A one-dimensional atom A₃BC with contact forces

The real line holds three bosons A of mass 3 and charge −1, one particle B of mass 1 and charge 1 and a fixed centre C of charge 1. H = Σpᵢ²/2mᵢ + Σgᵢⱼδ(xᵢ − xⱼ) over ten pairs (ħ = 1), with the charges' products g(AA) = 1, g(AB) = −1, g(AC) = −1 and g(BC) = 1. Is A₃BC stable, and where is the bottom E of its spectrum?

Decimal bounds, including those on the margin of stability, are rounded outwards (lower ones down, upper ones up). Percentages come from the printed bounds.

A pair of reduced mass μ has the cusp exp(−κ|x|), with κ = −μg: κ(AA) = −1 × 3/2 = −3/2, κ(AB) = 1 × 3/4 = 3/4, κ(AC) = 1 × 3 = 3 and κ(BC) = −1 × 1 = −1. So AB is bound at −½ × 3/4 × 1 = −3/8 and AC is bound at −½ × 3 × 1 = −3/2.

Share each particle's kinetic energy equally among its attractive pairs (two for A, three for B), which then have reduced masses μ(AB) = 2 and μ(AC) = 6. Dropping the AA and BC repulsion leaves E ≥ −Σμg²/2 = −12.

Barta: E is at least the least Hψ/ψ of any positive ψ. The product ψ of the ten cusps cancels every δ, and decays in each gap at the rate a = Σκ of the pairs spanning it. With vᵢ = −∂ᵢ ln ψ/mᵢ, the ten orderings up to reflection have
ordering | a | v | Hψ/ψ = −Σ½mv² | probability
AAABC | 3/4, 9/2, 45/4, 8 | −1/4, −5/4, −9/4, 13/4, 0 | −245/16 | 0.0009
AAACB | 3/4, 9/2, 45/4, 5/4 | −1/4, −5/4, −9/4, 0, 5/4 | −173/16 | 0.0057
AABAC | 3/4, 9/2, 11/4, 8 | −1/4, −5/4, 7/4, −7/4, 0 | −137/16 | 0.0036
AABCA | 3/4, 9/2, 11/4, 3/4 | −1/4, −5/4, 7/4, 0, 1/4 | −65/16 | 0.0387
AACAB | 3/4, 9/2, 1/2, 5/4 | −1/4, −5/4, 0, −1/4, 5/4 | −53/16 | 0.1278
AACBA | 3/4, 9/2, 1/2, 3/4 | −1/4, −5/4, 0, −1/4, 1/4 | −41/16 | 0.2131
ABAAC | 3/4, 1/2, 11/4, 8 | −1/4, 1/4, −3/4, −7/4, 0 | −89/16 | 0.0327
ABACA | 3/4, 1/2, 11/4, 3/4 | −1/4, 1/4, −3/4, 0, 1/4 | −17/16 | 0.3487
ACAAB | 3/4, 11/4, 1/2, 5/4 | −1/4, 0, 3/4, −1/4, 5/4 | −29/16 | 0.2092
BAAAC | 5/4, 1/2, 11/4, 8 | −5/4, 1/4, −3/4, −7/4, 0 | −101/16 | 0.0196
The least value, in AAABC, proves E ≥ −245/16 = −15.3125. The probabilities go as 1/Πa, and averaging with their unrounded values gives E ≤ −2.2881.

The v need not be a gradient. Squaring ∂ᵢ + mᵢvᵢ proves E ≥ −max Σ½mv² whenever the separation speeds of two neighbours, before and after their exchange, add up to at least −2g: −2 for AA, 2 for AB, 2 for AC and −2 for BC. The centre C keeps v = 0. The optimum rounds to this, with v reversed and negated in mirror images.
ordering | v | Σ½mv²
AAABC | 0, 0, −0.8, 2.2, 0 | 3.38
AAACB | 0, −0.43, −1.43, 0, 0.2 | 3.3647
AABAC | −0.1, −1.1, −0.03, −1.03, 0 | 3.4218
AABCA | 0, −0.83, 1.38, 0, 0.97 | 3.3969
AACAB | −0.15, −1.15, 0, 0.57, 1.34 | 3.40265
AACBA | −0.29, −1.29, 0, −0.62, 0.61 | 3.37265
ABAAC | −1.01, −0.9, 0.03, −0.97, 0 | 3.34785
ABACA | −0.79, −0.5, −0.71, 0, 1.03 | 3.40865
ACAAB | −0.84, 0, 0.85, −0.15, 1.56 | 3.3927
BAAAC | −1.42, 0.47, −0.16, −1.16, 0 | 3.39635
In ACAAB, for instance, AC has 0.84 + 1.16 = 2 with CAAAB, CA has 0.85 + 1.15 = 2 with AACAB, AA has 2 × (−1) = −2 and AB has 1.71 + 0.29 = 2 with ACABA. Hence E ≥ −3.4218.

For an upper bound, let the rate in a gap depend freely on the two groups that it separates: a = 1.6 for A–A₂BC, 1.3 for B–A₃C, 7.3 for C–A₃B, 4.9 for A₂–ABC, 1.5 for AB–A₂C, 3.6 for AC–A₂B and 9.6 for BC–A₃.
ordering | probability | v | Σ½mv² | contacts Σga
AAABC | 0.0051 | −8/15, −1.1, −47/30, 2.3, 0 | 8.568 | 1.6 + 4.9 − 9.6 + 7.3 = 4.2
AAACB | 0.0288 | −8/15, −1.1, −47/30, 0, 1.3 | 6.768 | 1.6 + 4.9 − 9.6 + 1.3 = −1.8
AABAC | 0.0137 | −8/15, −1.1, 1.3, −37/30, 0 | 5.368 | 1.6 − 4.9 − 3.6 − 7.3 = −14.2
AABCA | 0.0625 | −8/15, −1.1, 1.3, 0, 8/15 | 3.513 | 1.6 − 4.9 + 3.6 − 1.6 = −1.3
AACAB | 0.1846 | −8/15, −1.1, 0, 1/15, 1.3 | 3.093 | 1.6 − 4.9 − 1.5 − 1.3 = −6.1
AACBA | 0.1500 | −8/15, −1.1, 0, −0.1, 8/15 | 2.673 | 1.6 − 4.9 + 1.5 − 1.6 = −3.4
ABAAC | 0.0447 | −8/15, 0.1, −0.7, −37/30, 0 | 3.448 | −1.6 − 1.5 + 3.6 − 7.3 = −6.8
ABACA | 0.2042 | −8/15, 0.1, −0.7, 0, 8/15 | 1.593 | −1.6 − 1.5 − 3.6 − 1.6 = −8.3
ACAAB | 0.2513 | −8/15, 0, 0.7, 1/15, 1.3 | 2.013 | −1.6 − 3.6 + 1.5 − 1.3 = −5
BAAAC | 0.0551 | −1.3, −1/15, −0.7, −37/30, 0 | 3.868 | −1.3 + 1.5 + 3.6 − 7.3 = −3.5
The unrounded entries give E ≤ −2.6870, and sums of 3, 8 and 24 such functions, with identical particles told apart and then symmetrized, give −2.7660, −2.8067 and −2.8360 (3.4 s).

Against E ≤ −2.8360, relative gaps are 323% for shared kinetic energy, 440% for Barta and 20% for the unrounded v, whose bound is −3.3907 (20 ms). Dropping the AA repulsion lowers that to −5.924. Dropping the BC repulsion lowers that to −4.113. Uncertified, the optimum's multipliers (and the trial state) give probability 0.159 (0.207) to ACAAB, 0.149 (0.193) to AACAB and 0.104 (0.190) to ABACA, the trial state's three likeliest orderings, while ⟨δ⟩ is 0.23 (0.49) for AA, 0.84 (0.73) for AB, 1.75 (1.83) for AC and 0.30 (0.54) for BC.

The same bound on the fragments gives thresholds of at least −2.6771 for A + A₂BC, at least −2.4584 for AB + A₂C, at least −2.3754 for B + A₃C, at least −2.3188 for AC + A₂B, at least −1.6765 for A₂ + ABC, at least −1.1852 for C + A₃B and 0 for BC + A₃. So A₃BC is stable, by at least 0.1589, or about 5.6% of |E|.